Choosing moments to bound the energy of an acyclic C₁₂H₁₄ non-Kekulé diradical in the Hubbard model

The molecule is C₁₂H₁₄, with the SMILES [CH2]C(=C)C=C([CH2])C(C=C)=CC=C. Its 12 carbons, numbered in that order, have one π orbital each, and the 11 bonds are 1–2–3, 4–5–6, 7–8–9, 10–11–12, 2–4, 5–7 and 7–10. The Hamiltonian is H = −t Σ hᵢⱼ + U Σ nᵢ↑nᵢ↓, where hᵢⱼ = Σσ (c†ᵢσ cⱼσ + h.c.) hops along a bond. Here t = 1 and U = 1, so energies are in units of t.

E₀ is the lowest energy of this finite lattice model with 12 π electrons. Which of nine families of constraints raise a lower bound on it most cheaply?

Bounds are rounded outwards (lower ones down, upper ones up). Unless stated otherwise, gaps and percentages come from the printed numbers.

The Hückel levels are ±2.186, ±1.758, ±1.333, ±1.093, ±0.399 and 0 (twice), so 12 free electrons leave an open shell, with two in the two orbitals at 0, at a total of −13.54. With the interaction, the best determinant found, with Sᶻ = 1, gives E₀ ≤ −10.8292, and a Lanczos vector of spin 1 over 853,776 determinants gives E₀ ≤ −11.0375. Their difference, 0.2083, serves as the correlation energy.

A ground state makes the matrix ⟨A†B⟩ positive semidefinite for A, B in any list of operators, and has ⟨A†(Σnᵢ − 12)⟩ = 0, so the least ⟨H⟩ under these conditions is a lower bound. The first list has 1, cᵢσ, nᵢ, nᵢ↑nᵢ↓, cᵢ↑cᵢ↓, the spins Sᵢ and their adjoints. Averaging over spin rotations, particle–hole conjugation and the symmetry (1↔3) leaves 265 unknown moments, and the bound is −13.5385, which up to rounding is no better than dropping the interaction. No state has the optimal moments found. They make atom 11 empty, single and double with probabilities p₀ = 0.000, p₁ = 1.000 and p₂ = 0.000, for which Cauchy–Schwarz limits √(⟨h₁₀,₁₁⟩² + ⟨h₁₁,₁₂⟩²) to √(8p₁)(√p₀ + √p₂) = 0.00, yet they have √(1.003² + 1.720²) = 1.99.

At atom 2 the equations of motion are
  [c₂↑, H] = −c₁↑ − c₃↑ − c₄↑ + n₂↓c₂↑,
  [n₂↓c₂↑, H] = n₂↓c₂↑ − (n₂↓c₁↑ − S⁻₂c₁↓ + c†₁↓c₂↑c₂↓) − (n₂↓c₃↑ − S⁻₂c₃↓ + c†₃↓c₂↑c₂↓) − (n₂↓c₄↑ − S⁻₂c₄↓ + c†₄↓c₂↑c₂↓).
They suggest some of these nine candidates, each taken together with adjoints, spin-rotated images and i ↔ j:
- Hubbard operators: nᵢ↓cᵢ↑ on the 12 atoms
- bond hops: c†ᵢσ cⱼσ′ on the 11 bonds
- spin-dressed electrons: Sᶻᵢcⱼ↑ + S⁻ᵢcⱼ↓ on the 11 bonds
- charge-dressed electrons: nᵢcⱼ↑ on the 11 bonds
- exchange operators: Sᵢ·Sⱼ on the 11 bonds
- distant spin dressings: Sᶻᵢcₖ↑ + S⁻ᵢcₖ↓ on the 13 pairs i, k two bonds apart
- distant hops: c†ᵢσ cₖσ′ on the 13 pairs i, k two bonds apart
- two-site density matrices: ρ ⪰ 0 on the 11 bonds
- stationarity conditions: ⟨[H, A†B]⟩ = 0, true of any eigenstate, for A and B of the form cᵢ↑ or nᵢ↓cᵢ↑

Each round tries every candidate left. The table gives the share of the remaining gap that it closes, and in brackets the moments that it adds. Of those that close at least 2% and a third of the round's largest share, the best per added moment is kept. A row ends when its family is kept. We stop after six rounds. Figures for sets whose bounds aren't printed use unrounded values.

candidate | round 1 | round 2 | round 3 | round 4 | round 5 | round 6
Hubbard operators | 88% (81) | 80% (71)
bond hops | 78% (263) | 67% (263) | 6% (263) | 10% (251) | 3% (228) | 4% (216)
spin-dressed electrons | 0% (181) | 59% (171) | 66% (262)
charge-dressed electrons | 60% (181) | 37% (171) | 18% (262) | 20% (398) | 9% (537) | 8% (537)
exchange operators | 0% (137) | 0% (137) | 0% (137) | 0% (137) | 0% (137) | 0% (137)
distant spin dressings | 0% (220) | 11% (220) | 57% (322) | 48% (509)
distant hops | 0% (456) | 8% (456) | 1% (433) | 8% (397) | 0% (356) | <0.1% (356)
two-site density matrices | 37% (10)
stationarity conditions | 0% (110) | 0% (110) | 9% (77) | 3% (77) | 3% (77)

round | added | moments | largest block | seconds for the kept set | E₀ ≥ | gap/correlation energy
1 | two-site density matrices | 275 | 12 | 0.3 | −12.6236 | 761%
2 | Hubbard operators | 346 | 22 | 0.4 | −11.3489 | 149%
3 | spin-dressed electrons | 608 | 42 | 0.6 | −11.1419 | 50%
4 | distant spin dressings | 1117 | 65 | 1.9 | −11.0915 | 26%
5 | stationarity conditions | 1194 | 65 | 2.2 | −11.0898 | 25%
6 | bond hops | 1410 | 65 | 3.2 | −11.0876 | 24%

The spin-dressed electrons work together with the two-site density matrices: they raise the bound by under 0.001 in round 1, but by 0.933 in round 2. Once the Hubbard operators are in, the gain from bond hops falls from 1.065 to 0.020. Leaving one family out of the final set multiplies its gap by 1.02 (two-site density matrices), 3.2 (Hubbard operators), 2.6 (spin-dressed electrons), 1.73 (distant spin dressings), 1.04 (stationarity conditions) and 1.04 (bond hops).

Here are some uncertified moments of the optima found, beside the symmetry-averaged trial state's. Spin correlations are left out where the energy needn't fix them yet.

moment | round 1 | round 2 | round 6 | trial state
⟨n₁↑n₁↓⟩ | 0.051 | 0.082 | 0.121 | 0.126
⟨n₂↑n₂↓⟩ | 0.051 | 0.212 | 0.219 | 0.222
⟨n₄↑n₄↓⟩ | 0.049 | 0.124 | 0.168 | 0.177
⟨n₅↑n₅↓⟩ | 0.060 | 0.207 | 0.216 | 0.220
⟨n₆↑n₆↓⟩ | 0.060 | 0.110 | 0.147 | 0.162
⟨n₇↑n₇↓⟩ | 0.057 | 0.189 | 0.212 | 0.218
⟨n₈↑n₈↓⟩ | 0.104 | 0.197 | 0.204 | 0.207
⟨h₁₂⟩ | 1.201 | 1.207 | 1.191 | 1.192
⟨h₂₄⟩ | 1.011 | 0.959 | 0.975 | 0.973
⟨h₄₅⟩ | 1.183 | 1.112 | 1.117 | 1.104
⟨h₅₆⟩ | 1.281 | 1.360 | 1.356 | 1.379
⟨h₅₇⟩ | 0.843 | 0.780 | 0.768 | 0.758
⟨h₇₈⟩ | 1.104 | 0.917 | 0.877 | 0.872
⟨h₇,₁₀⟩ | 1.236 | 1.348 | 1.415 | 1.430
⟨S₁·S₂⟩ | – | – | −0.188 | −0.185
⟨S₂·S₄⟩ | – | – | −0.120 | −0.118
⟨S₄·S₅⟩ | – | – | −0.155 | −0.151
⟨S₅·S₆⟩ | – | – | −0.238 | −0.239
⟨S₅·S₇⟩ | – | – | −0.068 | −0.064
⟨S₇·S₈⟩ | – | – | −0.093 | −0.088

With the multipliers checked in interval arithmetic, the families kept give −11.0876 ≤ E₀ ≤ −11.0375. For other values of U, here is the bracket with the first list and Hubbard operators, and the share of it that one more family closes.

U | 2 | 4 | 8 | 16
E₀ ≤ | −9.008 | −6.202 | −3.561 | −1.857
E₀ ≥ | −9.672 | −7.302 | −4.696 | −2.621
bond hops | 9% | 14% | 10% | 6%
spin-dressed electrons | 63% | 59% | 59% | 61%
charge-dressed electrons | 18% | 20% | 20% | 17%
exchange operators | 0% | 0% | 0% | 0%
distant spin dressings | 47% | 35% | 22% | 11%
distant hops | 0% | 0% | 0% | 0%
two-site density matrices | 0% | 0% | 0% | 0%
stationarity conditions | 0% | 0% | 0% | 0%